Two qubits with YY coupling, and two modes with transverse coupling

With Pauli matrices X, Y, Z and untruncated oscillators a and b, in units of a's quantum,
H = 0.25Y₁Y₂ + a†a + b†b + 0.5(X₁ + X₂)(a + a†) + 0.4(X₁ + X₂)(b + b†).
Bound the ground energy E from below, by sums of squares and by constraints on the ground state's moments.

Bounds are rounded outwards (lower ones down, upper ones up). Gaps and percentages come from the printed numbers, unless stated otherwise.

H is real and commutes with X₁X₂, Y₁Y₂(−1)^(a†a + b†b) and the relabelling (2 → 1, 1 → 2). A Ritz state with up to 16 quanta gives E ≤ −1.66121, which is S ≈ 1.41 below the uncoupled level at −0.250. Dropping the squares A†A with A = 0.5(X₁ + X₂) + a and A†A with A = 0.4(X₁ + X₂) + b leaves −0.82 − 0.82X₁X₂ + 0.25Y₁Y₂, so E ≥ −1.8900, a gap of 0.16 S.

Any other squares A†A may be dropped too, if what remains acts on the qubits alone. Letting A combine a, a†, b, b† and qubit operators of the same symmetry gives −1.7336, closing 68% of that gap. Further terms in A, the best pair first, with the runners-up in brackets:
Y₁Y₂a and Y₁Y₂a†: −1.6939, 86% closed (in their place, the pair with Z₁Z₂a would reach about −1.6939 and that with Y₁Y₂b −1.7007).
Y₁Y₂b and Y₁Y₂b†: −1.6866, 89% closed (in their place, the pair with Z₁Z₂b would reach about −1.6866 and that with X₁X₂a −1.6939).

Pruned and rounded, such a certificate is H = R + Σ Qᵢⱼvᵢ†vⱼ, with Q positive semidefinite and given by its lower triangle:
v = (X₁ + X₂, i(Y₁Z₂ + Z₁Y₂), a, a†, b, b†, Y₁Y₂a, Y₁Y₂a†),
Q = [0.28; 0.034, 0.138; 0.226, 0.009, 0.474; 0.009, 0.011, −0.004, 0.009; 0.387, 0.014, −0.009, −0.001, 0.989; 0.013, 0.014, 0.001, 0.009, 0, 0.011; −0.013, −0.25, 0.011, −0.003, 0.012, −0.007, 0.5; −0.011, −0.015, 0.003, −0.011, 0.007, −0.012, 0.004, 0.017].
Expanding reproduces H's terms with oscillators, for example:
X₁a: 0.226 + 0.009 + 0.25 + 0.015 = 0.5
X₁b: 0.387 + 0.013 = 0.4
a†a: 0.474 + 0.009 + 0.5 + 0.017 = 1
b†b: 0.989 + 0.011 = 1
iY₁Z₂a: −0.013 + 0.011 − 0.009 + 0.011 = 0
iY₁Z₂b: −0.014 + 0.014 = 0
a²: −0.004 + 0.004 = 0
ab: 0.001 − 0.001 = 0
b†a: −0.009 + 0.009 = 0
Y₁Y₂a²: 0.003 − 0.003 = 0
What remains is R = −0.873 − 0.836X₁X₂ + 0.136(Y₁Y₂ + Z₁Z₂), whose lowest eigenvalue gives E ≥ −1.709. This short version closes 79% of the first gap.

Allowing every A that is linear in the oscillators is the same as minimizing ⟨H⟩ over moments of degree 2 with all ⟨A†A⟩ ≥ 0, and gives −1.6866. An eigenstate also has ⟨[H, O]⟩ = 0, which that optimum violates. Of the most violated cases, these four gain most, with shares from unrounded bounds:
[H, X₁a] = −0.5 − 0.5X₁X₂ − X₁a − 0.5iZ₁Y₂a has the mean 0.047. Imposed alone, it closes 8.5% of what is left.
[H, X₁b] = −0.4 − 0.4X₁X₂ − X₁b − 0.5iZ₁Y₂b has the mean 0.038. Imposed alone, it closes 5.2% of what is left.
[H, iY₁Z₂a] = 0.5(Y₁Y₂ − Z₁Z₂) − 0.5X₂a − iY₁Z₂a + Y₁Y₂a² + Y₁Y₂a†a − Z₁Z₂a² − Z₁Z₂a†a + 0.8(Y₁Y₂ab + Y₁Y₂b†a − Z₁Z₂ab − Z₁Z₂b†a) has the mean −0.047. Imposed alone, it closes under 1% of what is left.
[H, iY₁Z₂b] = 0.4(Y₁Y₂ − Z₁Z₂) − 0.5X₂b − iY₁Z₂b + Y₁Y₂ab + Y₁Y₂a†b − Z₁Z₂ab − Z₁Z₂a†b + 0.8(Y₁Y₂b² + Y₁Y₂b†b − Z₁Z₂b² − Z₁Z₂b†b) has the mean −0.038. Imposed alone, it closes under 1% of what is left.
A ground state has ⟨O†[H, O]⟩ ≥ 0 as well, since O cannot lower its energy. The cases that limit the fourth moments are
O = a²: ⟨X₁a†²a + X₂a†²a + 2a†²a²⟩ ≤ 0.
O = ab: ⟨0.4(X₁a†b†a + X₂a†b†a) + 0.5(X₁a†b†b + X₂a†b†b) + 2a†b†ab⟩ ≤ 0.
O = b²: ⟨0.8(X₁b†²b + X₂b†²b) + 2b†²b²⟩ ≤ 0.

In the table O runs over the products whose commutator fits the degree, and ⟨Oᵢ†[H, Oⱼ]⟩ is a positive matrix.
constraints | moments | lower bound | gap/S | time
degree 2: squares | 31 | −1.6866 | 0.018 | 10 ms
and [H, O] | 31 | −1.6772 | 0.011 | 20 ms
and O†[H, O] | 31 | −1.6772 | 0.011 | 50 ms
degree 4: squares alone | 127 | −1.6866 | 0.018 | 0.1 s
and O†[H, O] for O = a², ab, b² | 127 | −1.6658 | 0.0033 | 80 ms
and [H, O] | 127 | −1.6639 | 0.0019 | 90 ms
and O†[H, O] | 127 | −1.66209 | 6.2e-4 | 0.2 s
Squares of degree 4 alone gain nothing, as their quartic terms cannot cancel. The solver's residuals are bounded with the ground state's ‖aᵏψ‖ ≤ 1 and ‖bᵏψ‖ ≤ 0.8ᵏ, which follow from taking those powers for O. Maximizing ⟨H⟩ under the last row's constraints gives E ≤ −1.6523 with no trial state.

With ⟨H⟩ held below the Ritz bound, the sixth row encloses these moments of the equal mixture of ground states:
moment | first row's optimum (uncertified) | proved
⟨Y₁Y₂⟩ | −0.223 | [−0.16, −0.13]
⟨X₁a⟩ | −0.973 | [−0.973, −0.962]
⟨X₁b⟩ | −0.778 | [−0.779, −0.770]
⟨a²⟩ | 0.973 | [0.962, 0.973]
⟨a†a⟩ | 0.951 | [0.93, 0.96]
⟨b†b⟩ | 0.609 | [0.59, 0.61]